3-state Potts model on the ABC-stacked triangular lattice, with J₁, J₂, J₄ and J₅

The infinite ABC-stacked triangular lattice consists of the integer points (x, y, z) with x − y ≡ z mod 3, with metric R² = x² + xy + y² + 4z². Each site has one of 3 colours s, and H = Σ J δ(sᵢ, sⱼ), counting each pair once, with couplings labelled by symmetry class.

class | R² | example | pairs per site
1 | 3 | (0,0,0) to (1,1,0) | 3
2 | 5 | (0,0,0) to (1,0,1) | 3
4 | 9 | (0,0,0) to (3,0,0) | 3
5 | 11 | (0,0,0) to (2,1,1) | 6

Bound the ground-state energy per site, E₀, for (J₁, J₂, J₄, J₅) = (6, −1, 1, −2), (6, 4, −2, 3), (3, 2, 3, −2) and (5, −4, 2, 1).

With spatial averages P = ⟨δ(sᵢ, sⱼ)⟩, the energy per site is E = 3J₁P₁ + 3J₂P₂ + 3J₄P₄ + 6J₅P₅. An inequality that holds in every state of a small cluster can be averaged over all the cluster's symmetry images. That makes it a linear constraint on these moments in any configuration, periodic or not. Below, a, b, c, … are the values on a cluster's sites, in order, and brackets give the classes of their pairs. Each step adds a constraint that the last optimum violates, and minimizes E again. The steps were picked from a wider search, with the final certificate known.

For (6, −1, 1, −2), E = 18P₁ − 3P₂ + 3P₄ − 12P₅. Term by term, E ≥ −15 at the moments (P₁, P₂, P₄, P₅) = (0, 1, 0, 1).
On the triangle a (0,0,0), b (−1,2,0), c (2,1,1) [ab in class 1; ac, bc in 5], weights 1, 1, −1 give ⟨Σ N²⟩ = 3 + 2P₁ − 4P₅ ≥ 1, or L₁ = 1 + P₁ − 2P₅ ≥ 0. Here N is the total weight of the sites of one colour, and 3 integers with a given sum have the least Σ N² when as equal as possible. It was −1 at the last optimum; now linear programming gives E ≥ −9 at (0, 1, 0, 1/2).
On the triangle a (0,0,0), b (1,1,0), c (1,0,1) [ab in 1; ac, bc in 2], weights 1, 1, −1 give ⟨Σ N²⟩ = 3 + 2P₁ − 4P₂ ≥ 1, or L₂ = 1 + P₁ − 2P₂ ≥ 0. It was −1; now E ≥ −15/2 at (0, 1/2, 0, 1/2).
On the rhombus a (2,−1,0), b (0,0,0), c (3,0,0), d (1,1,0) [ab, ac, ad, bd, cd in 1; bc in 4], unit weights give ⟨Σ N²⟩ = 4 + 10P₁ + 2P₄ ≥ 4+1+1, or L₃ = −1 + 5P₁ + P₄ ≥ 0. It was −1; now E ≥ −27/5 at (1/5, 3/5, 0, 3/5).
On the tetrahedron a (0,0,0), b (1,1,0), c (−1,2,0), d (0,−1,1) [ab, ac, bc in 1; ad in 2; bd, cd in 5], weights 1, 1, 1, −1 give ⟨Σ N²⟩ = 4 + 6P₁ − 2P₂ − 4P₅ ≥ 1+1, or L₄ = 1 + 3P₁ − P₂ − 2P₅ ≥ 0. It was −1/5; now E ≥ −24/5 at (1/5, 2/5, 0, 3/5).
On the centred triangle a (0,0,0), b (3,0,0), c (1,1,0), d (0,3,0) [ac, bc, cd in 1; ab, ad, bd in 4], unit weights give ⟨Σ N²⟩ = 4 + 6P₁ + 6P₄ ≥ 4+1+1, or L₅ = −1 + 3P₁ + 3P₄ ≥ 0. It was −2/5; now E ≥ −9/2 at (1/6, 1/3, 1/6, 7/12).
The certificate is E + 9/2 = 3L₁ + (3/4)L₃ + 3L₄ + (3/4)L₅, in which no term is negative. From above, a search of periodic cells suggests colour 1 at (0,0,0), (−2,1,0), (1,0,1), (2,1,1); colour 2 at (0,1,−1), (1,1,0), (0,2,1), (0,0,3); otherwise colour 3, with periods (3,−2,−1), (1,2,−1), (5,0,2) (12-site cell). Per cell 6 of 36, 12 of 36, 6 of 36 and 42 of 72 pairs are alike, which matches the optimum, so E₀ = −9/2.
Relative to the ordering energy (a uniformly random configuration’s energy minus this one’s), 2 + 9/2 = 13/2, the gap went 162%, 69%, 46%, 14%, 4.6%, 0, and dropping one constraint reopens it to 23% (L₁), 7.7% (L₃), 12% (L₄) or 4.6% (L₅). For general couplings the multipliers are 3J₂ − 3J₅ on L₁, (3J₁ + 6J₂ − 3J₄ + 3J₅)/4 on L₃, −3J₂ on L₄ and (5J₄ − J₁ − 2J₂ − J₅)/4 on L₅. Varying J₅ alone, the proof holds for −3 ≤ J₅ ≤ −1.

For (6, 4, −2, 3), E = 18P₁ + 12P₂ − 6P₄ + 18P₅. With L₁ to L₅, E ≥ −6 at (0, 0, 1, 0).
On the sites of L₄, unit weights give ⟨Σ N²⟩ = 4 + 6P₁ + 2P₂ + 4P₅ ≥ 4+1+1, or L₆ = −1 + 3P₁ + P₂ + 2P₅ ≥ 0. It was −1; now E ≥ 0 at (1/3, 0, 1, 0).
On the parallelogram a (0,0,0), b (1,1,0), c (0,−1,1), d (1,0,1) [ab, cd in 1; ac, ad, bd in 2; bc in 5], unit weights give ⟨Σ N²⟩ = 4 + 4P₁ + 6P₂ + 2P₅ ≥ 4+1+1, or L₇ = −1 + 2P₁ + 3P₂ + P₅ ≥ 0. It was −1/3; now E ≥ 6/7 at (2/7, 1/7, 1, 0).
On (0,0,0), (0,3,0), (1,0,1) [ac in 2; ab in 4; bc in 5], weights −1, 1, 1 give ⟨Σ N²⟩ = 3 − 2P₂ − 2P₄ + 2P₅ ≥ 1, or L₈ = 1 − P₂ − P₄ + P₅ ≥ 0. It was −1/7; now E ≥ 12/7 at (2/7, 1/7, 6/7, 0).
On a (2,−1,0), b (0,0,0), c (3,0,0), d (1,1,0), e (0,2,1), f (1,3,1) [ab, ac, ad, bd, cd, ef in 1; de in 2; be, df in a further class 3, with R² = 8; bc in 4; ae, ce, cf in 5; af, bf in a further class 7, with R² = 17], weights 1, −1, 2, 1, 1, 1 give ⟨Σ N²⟩ = 9 + 8P₁ + 2P₂ − 4P₄ + 10P₅ ≥ 4+4+1, or L₉ = 4P₁ + P₂ − 2P₄ + 5P₅ ≥ 0. It was −3/7; now E ≥ 3 at (1/16, 3/16, 1, 5/16).
On a (0,0,0), b (1,1,0), c (−1,2,0), d (0,3,0), e (1,0,1), f (−1,1,1), g (0,2,1) [ab, ac, bc, bd, cd, ef, eg, fg in 1; ae, af, be, bg, cf, cg, dg in 2; ag, bf, ce in 3; ad in 4; de, df in 5], weights −1, 1, 1, 2, 1, 1, 2 give ⟨Σ N²⟩ = 13 + 16P₁ + 16P₂ − 4P₄ + 8P₅ ≥ 9+4+4, or L₁₀ = −1 + 4P₁ + 4P₂ − P₄ + 2P₅ ≥ 0. It was −3/8, but (1/4, 3/20, 7/10, 1/20) still reaches 3.
On a (0,0,0), b (1,1,0), c (−1,2,0), d (0,−1,1), e (2,1,1) [ab, ac, bc in 1; ad, be in 2; ae, bd, cd, ce in 5; de in a further class 6, with R² = 12], unit weights give ⟨Σ N²⟩ = 5 + 6P₁ + 4P₂ + 8P₅ + 2P₆ ≥ 4+4+1, or −2 + 3P₁ + 2P₂ + 4P₅ + P₆ ≥ 0. On a (2,−1,0), b (0,0,0), c (2,2,0), d (0,3,0), e (1,0,1) [ab, cd in 1; ae, be in 2; ac, bd in 4; ce, de in 5; ad, bc in 6], weights −1, −1, 1, 1, 1 give ⟨Σ N²⟩ = 5 + 4P₁ − 4P₂ − 4P₄ + 4P₅ − 4P₆ ≥ 1, or 1 + P₁ − P₂ − P₄ + P₅ − P₆ ≥ 0. Adding these two cancels P₆ and leaves L₁₁ = −1 + 4P₁ + P₂ − P₄ + 5P₅ ≥ 0. It was −3/10, but (1/2, 0, 1, 0) still reaches 3.
On a (2,−1,0), b (0,0,0), c (3,0,0), d (1,1,0), e (1,0,1), f (0,2,1), with [ab] for δ(a, b), add these lines, whose means follow the arrows:
  2[ef] + [ac] + [ad] + [cd] → 5P₁
  2([ae] + [de] + [df]) → 6P₂
  −2[bc] → −2P₄
  4[cf] + 2[af] → 6P₅
  2[ce] − 2[bf] → 0, in class 3
Over 3⁶ states the least sum is 1, so L₁₂ = −1 + 5P₁ + 6P₂ − 2P₄ + 6P₅ ≥ 0. It was −1/2; now E ≥ 10/3 at (1/3, 1/9, 1, 1/9).
The certificate is E − 10/3 = L₈ + (16/9)L₁₀ + (17/9)L₁₁ + (2/3)L₁₂. Take colour 1 where 2x + z ≡ 0, 2 mod 6; colour 2 for 1, 3; otherwise colour 3 (6-site cell). Per cell 6 of 18, 2 of 18, 18 of 18 and 4 of 36 pairs are alike, which matches the optimum, so E₀ = 10/3.
Relative to the ordering energy, 14 − 10/3 = 32/3, the gap went 88%, 31%, 23%, 15%, 3.1%, 3.1%, 3.1%, 0, and dropping one constraint reopens it to 3.1% (L₁₀), 3.1% (L₁₁) or 3.1% (L₁₂). Dropping just L₈ costs nothing. The simpler choice of colour 1 where y ≡ 0 mod 3; colour 2 for 1; otherwise colour 3 (3-site cell) has moments (0, 1/3, 1, 1/3), so the certificate's nonzero term is L₁₂ = 1, and it lies (2/3)·1 = 2/3 above the lower bound.

For (3, 2, 3, −2), E = 9P₁ + 6P₂ + 9P₄ − 12P₅. With L₁ to L₁₂, E ≥ −5 at (1/3, 0, 0, 2/3).
The certificate is E + 5 = 6L₁ + L₅ + 6P₂ + 6P₄. Take colour 1 where 4x + 2y − z ≡ 0 mod 9; colour 2 for 6; otherwise colour 3 (3-site cell). Per cell 3 of 9, 0 of 9, 0 of 9 and 12 of 18 pairs are alike, which matches the optimum, so E₀ = −5.
Relative to the ordering energy, 4 + 5 = 9, dropping one constraint reopens the gap to 44% (L₁) or 4.4% (L₅). As P₁ = 1/3 + (1/3)L₅ − P₄, any configuration within ε of E₀ has 1/3 − (1/6)ε ≤ P₁ ≤ 1/3 + (1/3)ε.

For (5, −4, 2, 1), E = 15P₁ − 12P₂ + 6P₄ + 6P₅. With L₁ to L₁₂, E ≥ −7/2 at (1/6, 7/12, 1/6, 0).
On the tetrahedron a (2,−1,0), b (0,0,0), c (1,1,0), d (1,0,1) [ab, ac, bc in 1; ad, bd, cd in 2], weights 1, 1, 1, −1 give ⟨Σ N²⟩ = 4 + 6P₁ − 6P₂ ≥ 1+1, or L₁₃ = 1 + 3P₁ − 3P₂ ≥ 0. It was −1/4; now E ≥ −3 at (1/3, 2/3, 0, 0).
On (0,0,0), (1,0,1), (2,0,2) [ab, bc in 2; ac in a further class 8, with R² = 20], weights 1, −1, 1 give ⟨Σ N²⟩ = 3 − 4P₂ + 2P₈ ≥ 1, or 1 − 2P₂ + P₈ ≥ 0. On the tetrahedron a (1,2,−1), b (2,−1,0), c (0,0,0), d (1,0,1) [bc in 1; bd, cd in 2; ab, ac in 5; ad in 8], weights 1, 1, 1, −1 give ⟨Σ N²⟩ = 4 + 2P₁ − 4P₂ + 4P₅ − 2P₈ ≥ 1+1, or 1 + P₁ − 2P₂ + 2P₅ − P₈ ≥ 0. Adding these two cancels P₈ and leaves L₁₄ = 2 + P₁ − 4P₂ + 2P₅ ≥ 0. It was −1/3; now E ≥ −8/3 at (2/9, 5/9, 1/9, 0).
On a (2,−1,0), b (0,0,0), c (3,0,0), d (1,1,0), e (1,0,1), f (0,2,1) [ab, ac, ad, bd, cd, ef in 1; ae, be, de, df in 2; bf, ce in 3; bc in 4; af, cf in 5], weights 1, 1, 1, 1, −1, 1 give ⟨Σ N²⟩ = 6 + 8P₁ − 4P₂ + 2P₄ + 4P₅ ≥ 4+1+1, or L₁₅ = 4P₁ − 2P₂ + P₄ + 2P₅ ≥ 0. It was −1/9; now E ≥ −5/2 at (1/4, 7/12, 1/12, 1/24).
On a (2,0,−1), b (0,1,−1), c (2,−1,0), d (0,0,0), e (3,0,0), f (1,1,0), g (−1,2,0), k (2,2,0), l (0,3,0), m (2,1,1), o (0,2,1), add:
  3([ab] + [cd] + [ce] + [dg] + [ek] + [gl] + [kl] + [mo]) + [cf] + [df] + [ef] + [fg] + [fk] + [fl] → 30P₁
  −([ae] + [bg] + [em] + [go]) − 2([ac] + [bd] + [km] + [lo]) − 3([af] + [bf] + [fm] + [fo]) → −24P₂
  2([cg] + [ck] + [de] + [dl] + [el] + [gk]) → 12P₄
  2([al] + [bk] + [co] + [dm]) + [ag] + [be] + [eo] + [gm] → 12P₅
  [ak] + [bl] + [cm] + [do] − ([ad] + [bc] + [ko] + [lm]) → 0, in class 3
Over 3¹¹ states the least sum is −4, so L₁₆ = 2 + 15P₁ − 12P₂ + 6P₄ + 6P₅ ≥ 0. It was −1/2; now E ≥ −2 at (1/6, 1/2, 1/6, 1/12).
The certificate is E + 2 = L₁₆. Take colour 1 at (0,0,0), (−1,2,0), (1,4,0), (4,0,1), (−1,1,1), (0,2,1); colour 2 at (4,1,0), (0,3,0), (1,0,1), (5,1,1), (0,5,1), (2,0,2); otherwise colour 3, with periods (0,1,2), (3,3,0), (−3,6,0) (18-site cell). Per cell 18 of 54, 33 of 54, 0 of 54 and 12 of 108 pairs are alike, and the moments are (1/3, 11/18, 0, 1/9), so −2 ≤ E₀ ≤ −5/3. The gap, 1/3, comes from L₁₆ = 1/3. The search did not close it.
Relative to the ordering energy, 5 + 5/3 = 20/3, the gap went 28%, 20%, 15%, 13%, 5.0%, and dropping one constraint widens it to 13% (L₁₆). The simpler choice of colour 1 where 2x − y + z ≡ 0, 1, 3, 10 mod 12; colour 2 for 6, 8, 9, 11; otherwise colour 3 (12-site cell) has moments (1/6, 1/2, 1/3, 1/12), so the certificate's nonzero term is L₁₆ = 1, and it lies 1 above the lower bound.

The searches whose results were kept took 2 s.